Spin-3/2 Ising model on the checkerboard lattice, with J₁, J₂, h and D

The infinite checkerboard lattice consists of the integer points (x, y) with x + y odd, with metric R² = x² + y². Only symmetries that also keep the grid of points with x and y both even count. Each site has a doubled spin S = ±1 or ±3, and H = Σ J SᵢSⱼ + Σ D Sᵢ² − Σ h Sᵢ, counting each pair once, with couplings labelled by symmetry class.

class | R² | example | pairs per site
1 | 2 | (1,0) to (0,1) | 2
2 | 4 | (−1,0) to (1,0) | 1

Bound the ground-state energy per site, E₀, for (J₁, J₂, h, D) = (2, 1, 2, 2), (3, 1, 40, 3), (20, 22, 1, −2), (4, 2, 50, 3), (3, 1, 37, −1), (10, 9, 65, 6) and (4, 3, 33, 2).

With spatial averages M = ⟨S⟩, Q = ⟨S²⟩ and C = ⟨SᵢSⱼ⟩, the energy per site is E = 2J₁C₁ + J₂C₂ − hM + DQ. An inequality that holds in every state of a small cluster can be averaged over all the cluster's symmetry images. That makes it a linear constraint on these moments in any configuration, periodic or not. Below, a, b, c, … are the values on a cluster's sites, in order, and brackets give the classes of their pairs. Each step adds a constraint that the last optimum violates, and minimizes E again. The steps were picked from a wider search, with the final certificate known.

For (2, 1, 2, 2), E = −2M + 2Q + 4C₁ + C₂. Term by term, E ≥ −49 at the moments (M, Q, C₁, C₂) = (3, 1, −9, −9).
On the site a (1,0), ⟨(a−2)²⟩ = 4 − 4M + Q ≥ 1, as the sum is odd, so L₁ = 3 − 4M + Q ≥ 0. It was −8 at the last optimum; now linear programming gives E ≥ −45 at (1, 1, −9, −9).
On (1,0), (0,1) [in class 1], (a+b−1)² ≥ 1 gives L₂ = −2M + Q + C₁ ≥ 0. It was −10; now E ≥ −33 at (−3, 3, −9, −9).
On the sites of L₂, (a+b+1)² ≥ 1 gives L₃ = 2M + Q + C₁ ≥ 0. It was −12; now E ≥ −27 at (0, 9, −9, −9).
On the right triangle a (−1,0), b (1,0), c (0,1) [ac, bc in class 1; ab in 2], (a+b+2c−1)² ≥ 1 gives L₄ = −4M + 3Q + 4C₁ + C₂ ≥ 0. It was −18; now E ≥ −12 at (−3/2, 9, −6, −9).
On the sites of L₄, (a+b+2c+1)² ≥ 1 gives L₅ = 4M + 3Q + 4C₁ + C₂ ≥ 0. It was −12; now E ≥ −9 at (0, 9, −9, 9).
The certificate is E + 9 = (3/4)L₄ + (1/4)L₅ + (9 − Q), in which no term is negative. From above, a search of periodic cells suggests S = −3 where x ≡ 1 mod 2; otherwise S = +3 (2-site cell). Per cell SᵢSⱼ sums to −36 over 4 and 18 over 2 pairs, which matches the optimum, so E₀ = −9.
Relative to the ordering energy (a uniformly random configuration’s energy minus this one’s), 10 + 9 = 19, the gap went 211%, 189%, 126%, 95%, 16%, 0, and dropping one constraint reopens it to 47% (L₄) or 16% (L₅). For general couplings the multipliers are (4J₂ + h)/8 on L₄, (4J₂ − h)/8 on L₅, 3J₂ − D on (9 − Q) and 2J₁ − 4J₂ on (9 + C₁). Varying h alone, the proof holds for −4 ≤ h ≤ 4.

For (3, 1, 40, 3), E = −40M + 3Q + 6C₁ + C₂. With L₁ to L₅, E ≥ −114 at (3, 9, −3, −3).
On the sites of L₂, (a+b−3)² ≥ 1 gives L₆ = 4 − 6M + Q + C₁ ≥ 0. It was −8; now E ≥ −72 at (3, 9, 5, −9).
On (−1,0), (1,0) [in class 2], (a+b−3)² ≥ 1 gives L₇ = 4 − 6M + Q + C₂ ≥ 0. It was −14; now E ≥ −794/13 at (19/13, 9, −55/13, −55/13).
On the sites of L₂, −3a − 3b + ab ≥ −9 in all 4² states, so L₈ = 9 − 6M + C₁ ≥ 0. It was −4; now E ≥ −594/13 at (15/13, 5, −27/13, −27/13).
On the sites of L₄, (a+b+2c−7)² ≥ 1 gives L₉ = 24 − 28M + 3Q + 4C₁ + C₂ ≥ 0. It was −48/13; now E ≥ −42 at (11/5, 29/5, 21/5, 17/5).
The certificate is E + 42 = 2L₈ + L₉. Take S = +3 where x ≡ 0 mod 2; otherwise S = +1 (2-site cell). Per cell SᵢSⱼ sums to 12 over 4 and 10 over 2 pairs, and the moments are (2, 5, 3, 5), so E₀ = −42.
Relative to the ordering energy, 15 + 42 = 57, the gap went 126%, 53%, 33%, 6.5%, 0, and dropping one constraint reopens it to 14% (L₈) or 6.5% (L₉).

For (20, 22, 1, −2), E = −M − 2Q + 40C₁ + 22C₂. With L₁ to L₉, E ≥ −396 at (0, 9, −9/2, −9).
On the sites of L₄, (a+b+c)² ≥ 1 gives L₁₀ = −1 + 3Q + 4C₁ + 2C₂ ≥ 0. It was −10; now E ≥ −890/3 at (2/3, 9, −2, −9).
On the sites of L₄, (2a+2b+c)² ≥ 1 gives L₁₁ = −1 + 9Q + 8C₁ + 8C₂ ≥ 0. It was −8; now E ≥ −293 at (1, 9, −3, −7).
On the sites of L₄, (2a+2b+c−2)² ≥ 1 gives L₁₂ = 3 − 20M + 9Q + 8C₁ + 8C₂ ≥ 0. It was −16; now E ≥ −1461/5 at (1/5, 9, −3, −7).
On the square a (0,−1), b (−1,0), c (1,0), d (0,1) [ab, ac, bd, cd in 1; ad, bc in 2], ⟨(a+b+c+d+1)²⟩ = 1 + 8M + 4Q + 8C₁ + 4C₂ ≥ 1, so L₁₃ = 2M + Q + 2C₁ + C₂ ≥ 0. It was −18/5; now E ≥ −249 at (1, 9, −3, −5).
On the sites of L₁₃, ⟨(a+b+c+d−1)²⟩ = 1 − 8M + 4Q + 8C₁ + 4C₂ ≥ 1, so L₁₄ = −2M + Q + 2C₁ + C₂ ≥ 0. It was −4; now E ≥ −216 at (0, 9, 0, −9).
The certificate is E + 216 = (39/4)L₁₃ + (41/4)L₁₄ + 22(9 − Q) + 2(9 + C₂). Take S = −3 where x + y ≡ 1 mod 4; otherwise S = +3 (4-site √2×√2 cell). Per cell SᵢSⱼ sums to 0 over 8 and −36 over 4 pairs, which matches the optimum, so E₀ = −216.
Relative to the ordering energy, −10 + 216 = 206, the gap went 87%, 39%, 37%, 37%, 16%, 0, and dropping one constraint reopens it to 36% (L₁₃) or 16% (L₁₄). The simpler choice of S = −3 where x ≡ 1 mod 2; otherwise S = +3 (2-site cell) has moments (0, 9, −9, 9), so the certificate's nonzero term is 9 + C₂ = 18, and it lies 2·18 = 36 above the lower bound.

For (4, 2, 50, 3), E = −50M + 3Q + 8C₁ + 2C₂. With L₁ to L₁₄, E ≥ −477/8 at (11/8, 53/8, −3/4, −19/8).
On the sites of L₁₃, ⟨(a+b+c+d−7)²⟩ = 49 − 56M + 4Q + 8C₁ + 4C₂ ≥ 1, so L₁₅ = 12 − 14M + Q + 2C₁ + C₂ ≥ 0. It was −9/2; now E ≥ −53 at (1, 5, −3, 3).
On the sites of L₁₃, ⟨(a+b+c+d−5)²⟩ = 25 − 40M + 4Q + 8C₁ + 4C₂ ≥ 1, so L₁₆ = 6 − 10M + Q + 2C₁ + C₂ ≥ 0. It was −2; now E ≥ −52 at (3/2, 5, 0, 4).
The certificate is E + 52 = L₆ + 3L₈ + (3/2)L₁₅ + (1/2)L₁₆. Take S = −1 at (1,0); S = +1 at (1,2); otherwise S = +3, with periods (2,2), (2,−2) (4-site √2×√2 cell). Per cell SᵢSⱼ sums to 0 over 8 and 16 over 4 pairs, which matches the optimum, so E₀ = −52.
Relative to the ordering energy, 15 + 52 = 67, the gap went 11%, 1.5%, 0, and dropping one constraint reopens it to 0.75% (L₆), 18% (L₈), 3.0% (L₁₅) or 1.5% (L₁₆). For general couplings the multipliers are D − J₂ on L₆, 2J₁ − J₂ − D on L₈, (2J₂ + h − 12J₁)/4 on L₁₅ and (12J₁ + 2J₂ − h)/4 on L₁₆. Varying D alone, the proof holds for 2 ≤ D ≤ 6. Below 2 the structure is beaten by S = −3 at (0,1); otherwise S = +3, with periods (2,2), (2,−2) (4-site √2×√2 cell), with moments (3/2, 9, 0, 0).

For (3, 1, 37, −1), E = −37M − Q + 6C₁ + C₂. With L₁ to L₁₆, E ≥ −129/2 at (3/2, 9, 0, 0).
The certificate is E + 129/2 = 4L₈ + (3/4)L₁₅ + (1/4)L₁₆ + 2(9 − Q). Take S = −3 at (0,1); otherwise S = +3, with periods (2,2), (2,−2) (4-site √2×√2 cell). Per cell SᵢSⱼ sums to 0 over 8 and 0 over 4 pairs, which matches the optimum, so E₀ = −129/2.
Relative to the ordering energy, −5 + 129/2 = 119/2, dropping one constraint reopens the gap to 27% (L₈), 2.5% (L₁₅) or 0.84% (L₁₆). As C₁ = L₈ − (3/2)L₁₅ + (3/2)L₁₆, any configuration within ε of E₀ has −2ε ≤ C₁ ≤ 6ε.

For (10, 9, 65, 6), E = −65M + 6Q + 20C₁ + 9C₂. With L₁ to L₁₆, E ≥ −285/4 at (3/4, 9, −9/2, 3/2).
On the sites of L₁₃, ⟨(a+b+c+d−3)²⟩ = 9 − 24M + 4Q + 8C₁ + 4C₂ ≥ 1, so L₁₇ = 2 − 6M + Q + 2C₁ + C₂ ≥ 0. It was −1; now E ≥ −125/2 at (1/2, 9, −6, 4).
On the square a (0,−1), b (−1,0), c (1,0), d (0,1), add these lines, whose means follow the arrows:
  −3(a + b + c + d) → −12M
  ab + ac + bd + cd → 4C₁
  ad + bc → 2C₂
Over 4⁴ states the least sum is −18, so L₁₈ = 9 − 6M + 2C₁ + C₂ ≥ 0. It was −2; now E ≥ −113/2 at (1/2, 7, −6, 6).
The certificate is E + 113/2 = (1/4)L₂ + (7/4)L₈ + (23/4)L₁₇ + (13/4)L₁₈. Take S = −3 at (1,0); S = −1 at (1,2); otherwise S = +3, with periods (2,2), (2,−2) (4-site √2×√2 cell). Per cell SᵢSⱼ sums to −48 over 8 and 24 over 4 pairs, which matches the optimum, so E₀ = −113/2.
Relative to the ordering energy, 30 + 113/2 = 173/2, the gap went 17%, 6.9%, 0, and dropping one constraint reopens it to 4.0% (L₈), 6.6% (L₁₇) or 6.9% (L₁₈). Dropping just L₂ costs nothing. As Q = 7 + L₁₇ − L₁₈, any configuration within ε of E₀ has 7 − (4/13)ε ≤ Q ≤ 7 + (4/23)ε.

For (4, 3, 33, 2), E = −33M + 2Q + 8C₁ + 3C₂. With L₁ to L₁₈, E ≥ −34 at (1, 7, −3, 3).
The certificate is E + 34 = 2L₈ + (3/4)L₁₆ + (5/4)L₁₇ + L₁₈. Take S = −3 at (0,1); S = +1 at (0,3); otherwise S = +3, with periods (2,2), (2,−2) (4-site √2×√2 cell). Per cell SᵢSⱼ sums to −24 over 8 and 12 over 4 pairs, which matches the optimum, so E₀ = −34.
Relative to the ordering energy, 10 + 34 = 44, dropping one constraint reopens the gap to 13% (L₈), 1.7% (L₁₆), 2.8% (L₁₇) or 4.5% (L₁₈). The simpler choice of S = +3 where x ≡ 0 mod 2; otherwise S = −1 (2-site cell) has moments (1, 5, −3, 5), so the certificate's nonzero term is L₁₈ = 2, and it lies 2 above the lower bound.

The searches whose results were kept took 0.2 s.